Young-diagram inequalities for an SU(3) strip with four sites, two squares, one octagon and one pendant site per cell

For each n ∈ ℤ, the sites aₙ, bₙ, cₙ and dₙ have three states (colours), P swaps two sites, and

H = Σₙ [2 [P(aₙ, bₙ) + P(bₙ, cₙ)] − P(aₙ, aₙ₊₁) − P(cₙ, cₙ₊₁) − P(bₙ, dₙ) + 3 P(bₙ, bₙ₊₁)].

Bound the ground-state energy per cell, e, in exact rationals.

Bounds and percentage ranges are rounded outwards (lower ends down, upper ends up), but values after ≈ are rounded to the nearest. The gap and percentages come from the printed bounds.

Averaged over n, let x = ⟨P(aₙ, bₙ) + P(bₙ, cₙ)⟩/2, y = ⟨P(aₙ, aₙ₊₁) + P(cₙ, cₙ₊₁)⟩/2, z = ⟨P(bₙ, dₙ)⟩ and u = ⟨P(bₙ, bₙ₊₁)⟩, so that e = 4x − 2y − z + 3u. A block here is two groups of sites, with one coupling inside each and one between them. The sum P(A) of all swaps in a group equals Σ(column − row) over the boxes of its Young diagram, which has at most three rows and is written by row lengths. The swaps across are P(A; B) = P(A ∪ B) − P(A) − P(B), and α⊗β → γ gives the diagrams of A, B and A ∪ B. A block's lowest level, averaged over its images under the lattice's symmetries, is a linear inequality on the means, and a linear program combines these.

Single bonds give x ≥ −1, y ≤ 1, z ≤ 1 and u ≥ −1, so e ≥ −4 − 2 − 1 − 3 = −10. Such blocks of three gain nothing in x, y, z and u alone.

Blocks of four sites:
- P(a₁, c₁, b₂; b₁) is least for [21]⊗[1] → [211], at −2 − 0 = −2, so 2x + u ≥ −2 (the last optimum had −3).
- P(b₁, a₂, b₃; b₂) is least for [21]⊗[1] → [211], at −2 − 0 = −2, so x + 2u ≥ −2 (was −3).
Then e = (5/3)(2x + u) + (2/3)(x + 2u) − 2y − z ≥ −10/3 − 4/3 − 2 − 1 = −23/3 ≈ −7.6667. An optimal point is x = −2/3, y = 1, z = 1, u = −2/3.

Blocks of five sites:
- P(b₁, a₂, c₂, b₃; b₂) is least for [22]⊗[1] → [221], at −2 − 0 = −2, tied with [31]⊗[1] → [311], so x + u ≥ −1 (was −4/3).
Then e = 2(x + u) + (2x + u) − 2y − z ≥ −2 − 2 − 2 − 1 = −7. An optimal point is x = −1, y = 1, z = 1, u = 0. Such blocks of six gain nothing in x, y, z and u alone.

Bring in the uncoupled p = ⟨P(aₙ, bₙ₊₁) + P(bₙ, aₙ₊₁) + P(bₙ, cₙ₊₁) + P(cₙ, bₙ₊₁)⟩/4, which must cancel in the end:
- −2P(a₁, b₁; a₂) + P(a₁, b₁) is least for [11]⊗[1] → [21], at −2(0 + 1) + (−1) = −3, tied with [2]⊗[1] → [3], so x − 2y − 2p ≥ −3.
- P(a₁, c₁, a₂, c₂; b₁, b₂) + P(b₁, b₂) is least for [22]⊗[2] → [222], at (−3 − 0 − 1) + 1 = −3, tied with [4]⊗[11] → [411], so 4x + u + 4p ≥ −3.
Then e = (2/5)(x − 2y − 2p) + (14/5)(x + u) + (1/5)(4x + u + 4p) − (6/5)y − z ≥ −6/5 − 14/5 − 3/5 − 6/5 − 1 = −34/5 = −6.8. An optimal point is x = −4/5, y = 1, z = 1, u = −1/5, p = 1/10.

Bring in the uncoupled q = ⟨P(aₙ, cₙ)⟩ and r = ⟨P(aₙ, cₙ₊₁) + P(cₙ, aₙ₊₁)⟩/2, which must cancel in the end:
- 4P(a₁, c₁, a₂, c₂; b₁, b₂) + P(a₁, c₁, a₂, c₂) + 7P(b₁, b₂) is least for [211]⊗[11] → [222], at 4(−3 + 2 + 1) + (−2) + 7×(−1) = −9, tied with [22]⊗[2] → [222], [31]⊗[11] → [321] and [4]⊗[11] → [411], so 16x + 2y + 7u + 16p + 2q + 2r ≥ −9.
- −3P(a₁, b₁, c₁; a₂) + P(a₁, b₁, c₁) is least for [111]⊗[1] → [211], at −3(−2 + 3) + (−3) = −6, tied with [21]⊗[1] → [31] and [3]⊗[1] → [4], so 2x − 3y − 3p + q − 3r ≥ −6.
- 2P(a₁, c₁; b₁) − P(a₁, c₁) is least for [11]⊗[1] → [111], at 2(−3 + 1) − (−1) = −3, tied with [2]⊗[1] → [21], so 4x − q ≥ −3.
Then e = (1/28)(16x + 2y + 7u + 16p + 2q + 2r) + (1/4)(x − 2y − 2p) + (1/42)(2x − 3y − 3p + q − 3r) + (11/4)(x + u) + (2/21)(4x − q) − (3/2)y − z ≥ −9/28 − 3/4 − 1/7 − 11/4 − 2/7 − 3/2 − 1 = −27/4 = −6.75. An optimal point is x = −3/4, y = 1, z = 1, u = −1/4, p = 1/8, q = 0, r = 3/8.

All two-group blocks of up to six among nine consecutive sites (ordered a₁, b₁, c₁, d₁, a₂, …), with 18 unknowns, stay at −27/4. The uncoupled p, q and r were picked with hindsight, by trying subsets of the means in this program's certificate.

From above, take products of antisymmetrized blocks. A swap is −1 inside one, and between blocks its mean is the chance of equal colours. Periods of 1, 2 and 3 cells were searched.
- Single sites, repeated every two cells: give colour 1 to a₁, c₁, a₂, c₂, colour 2 to b₁, d₁ and colour 3 to b₂, d₂. Then x = 0, y = 1, z = 1 and u = 0, so e ≤ −3.
- Pairs, repeated every two cells: antisymmetrize b₁b₂ in colours {1, 2}; give colour 1 to d₁, d₂ and colour 3 to a₁, c₁, a₂, c₂. Then x = 0, y = 1, z = 1/2 and u = (−1 + 1/2)/2 = −1/4, so e ≤ −13/4 = −3.25.
- Up to three sites, repeated every cell: antisymmetrize a₁b₁c₁ in a singlet; give colour 1 to d₁. Then x = −1, y = 1/3, z = 1/3 and u = 1/3, so e ≤ −4.

Numerically, weighted clusters of 9 sites certify e ≥ −6.045 (0.8 s for the best cluster tried), and a matrix-product state of bond dimension 32 certifies e ≤ −5.236 (4 s). The gap between the rational bounds −27/4 and −4 is 2.75, about 42% of the best upper bound's depth below the infinite-temperature energy of 4/3. By the numerical bounds, the rational lower bound's own error is 25 to 56% of that gap.

The matrix-product state has x = −0.388, y = 0.885, z = 0.810, u = −0.368, p = 0.065, q = 1.000 and r = 0.885 (uncertified).

With coupling J on the u bonds, e = 4x − 2y − z + Ju. Leaving out the uncoupled pairs, the inequalities above give:

J | optimal x, y, z, u | e ≥
0 to 4 | −1, 1, 1, 0 | −7
4 to 8 | 0, 1, 1, −1 | −3 − J